A bulk donor with Rashba coupling

In effective atomic units, H = ½p² + 0.6(σ_xp_y − σ_yp_x) − 1/r, with Pauli matrices σ. Enclose E, the lowest level with J_z = L_z + σ_z/2 = 1/2 and odd parity in z, in the 3D continuum.

Bounds are rounded outwards (lower ones down, upper ones up). Gaps and percentages come from the printed numbers.

Without the attraction, H₀ has the lowest band ½p² − √((0.6p_y)² + (0.6p_x)²). Its minimum is at |p| = 0.6, where the energy is E₀ = −0.6²/2 = −0.18.

Absorbing the coupling into a matrix gauge field costs at most (0.36 + 0.36)/2, so the diamagnetic inequality in z > 0 gives E ≥ −0.125 − 0.36 = −0.485. Giving 0.225p² to the attraction puts its lowest level in this sector, n = 2, at −0.125/0.45. Then the band of H₀ − 0.225p² starts at −0.6²/1.1 = −18/55. Together, E ≥ −0.6051. From above, the trial function r e^(−λr) with nℓ, m, spin = 2p, 0, ↑ has ⟨H⟩ = 0.5λ² − 0.5λ, and λ = 0.5 gives E ≤ −0.125.

To prove E ≥ ε, show that H − ε has no negative eigenvalue. For a share t of the kinetic energy, write H − ε = [t(p² + λ²)/2 − 1/r] + W. The bracket is diagonal in the Sturmians, which are Coulomb functions with the common exponent λ and ⟨1/r⟩ = 1. Its entries are tλn − 1, with n = radial nodes + ℓ + 1, so only the first few are negative. If W ≥ 0, then W ≥ WP(PWP)⁻¹PW for any projector P (Aronszajn), and with P on a few Sturmians that leaves a finite matrix. For one function φ, with w = ⟨s, Wφ⟩ on each Sturmian s, the determinant changes sign, so that one negative eigenvalue is lifted, if ⟨φ, Wφ⟩ + Σw²/(tλn − 1) < 0. Sturmians left out of a table have w = 0.

Take t = 0.39, λ = 1 and ε = −0.5. Then the band of H₀ − 0.195p² starts at −0.6²/1.22 = −18/61. That is at least ε + tλ²/2 = −0.305, so W ≥ 0. For the single Sturmian φ with nℓ, m, spin = 2p, 0, ↑,
  Wφ = [1.22/r + 0.6(σ_xp_y − σ_yp_x)]φ.
The table has each operator's element between s and φ at λ = 1. By scaling, w is their sum with the weights 0 and 0.6, plus 1.22 for s = φ.
s (nℓ, m, spin) | overlap | σ_xp_y − σ_yp_x | w | tλn − 1 | w²/(tλn − 1)
2p, 0, ↑ | 2 | 0 | 1.220 | −0.22 | −6.765
3p, 0, ↑ | −1 | 0 | 0 | 0.17 | 0
3d, 1, ↓ | 0 | −√2 | −0.8485 | 0.17 | 4.235
The last column and ⟨φ, Wφ⟩ = 1.220 add up to −1.3 < 0. That lifts the bracket's only negative entry, so E ≥ −0.5.

Now P takes all Sturmians with n ≤ N. The upper bound is Rayleigh–Ritz's in the same shells, with its own λ, and both are checked in interval arithmetic.
N | functions | λ | t | lower | upper | gap/binding | seconds, given λ
2 | 1 | 1 | 0.39 | −0.50 | −0.12 | 2.2 | 0.008
3 | 3 | 0.9 | 0.35 | −0.419 | −0.298 | 0.69 | 0.008
4 | 6 | 0.85 | 0.32 | −0.381 | −0.333 | 0.27 | 0.008
6 | 15 | 0.85 | 0.289 | −0.3578 | −0.3531 | 0.027 | 0.01
8 | 28 | 0.85 | 0.286 | −0.35545 | −0.35512 | 0.0019 | 0.01
11 | 55 | 0.85 | 0.285 | −0.3553018 | −0.3552972 | 2.6e-5 | 0.02
15 | 105 | 0.85 | 0.28 | −0.355299849 | −0.355299836 | 7.4e-8 | 0.02
The binding energy obeys 0.175299836 ≤ E₀ − E ≤ 0.175299849, and relative gaps use its lower end. The earlier lower bounds fall short of the best upper one by 74% (diamagnetic inequality), 142% (shared kinetic energy) and 83% (one-function projection).

Perturbation theory from −1/8 adds −0.36 (ℓ = 2) at second order. Its total, −0.485, is below the best lower bound by 74% of the binding energy.

Keeping only the lowest angular momenta, at N = 11 and the same λ, with t searched afresh:
max ℓ | its weight in ψ at N = 15 (uncertified) | lower | upper
1 | 0.3926 | −0.49 | −0.12
2 | 0.3790 | −0.418 | −0.303
3 | 0.1449 | −0.381 | −0.336
4 | 0.0602 | −0.3631 | −0.3500
5 | 0.0165 | −0.3575 | −0.3536

The best Ritz function's moments (uncertified), with the first trial's in brackets, are ⟨1/r⟩ ≈ 0.311 (0.250), ⟨r⟩ ≈ 3.97 (5.00), ⟨σ_xp_y − σ_yp_x⟩ ≈ −0.666 (0) and ⟨σ_z⟩ ≈ 0.111 (1.00).

Varying a factor on the coupling:
factor | E₀ | binding at least | at most
0.3 | −0.0162 | 0.13713 | 0.13714
0.7 | −0.0882 | 0.16138 | 0.16141
1 | −0.18 | 0.17529 | 0.17530
1.4 | −0.3528 | 0.18838 | 0.18839

The sector's lowest level of H + g(σ_xp_y − σ_yp_x) is concave in g, and its slope is the mean ⟨σ_xp_y − σ_yp_x⟩. So the chords between lower bounds at ±g and E ≤ −0.355299836 enclose that mean.
g | lower at g | lower at −g | mean ≥ | ≤
0.2 | −0.506559410 | −0.239594423 | −0.76 | −0.57
0.02 | −0.368805640 | −0.342149268 | −0.676 | −0.657
0.002 | −0.356634422 | −0.353968828 | −0.6673 | −0.6655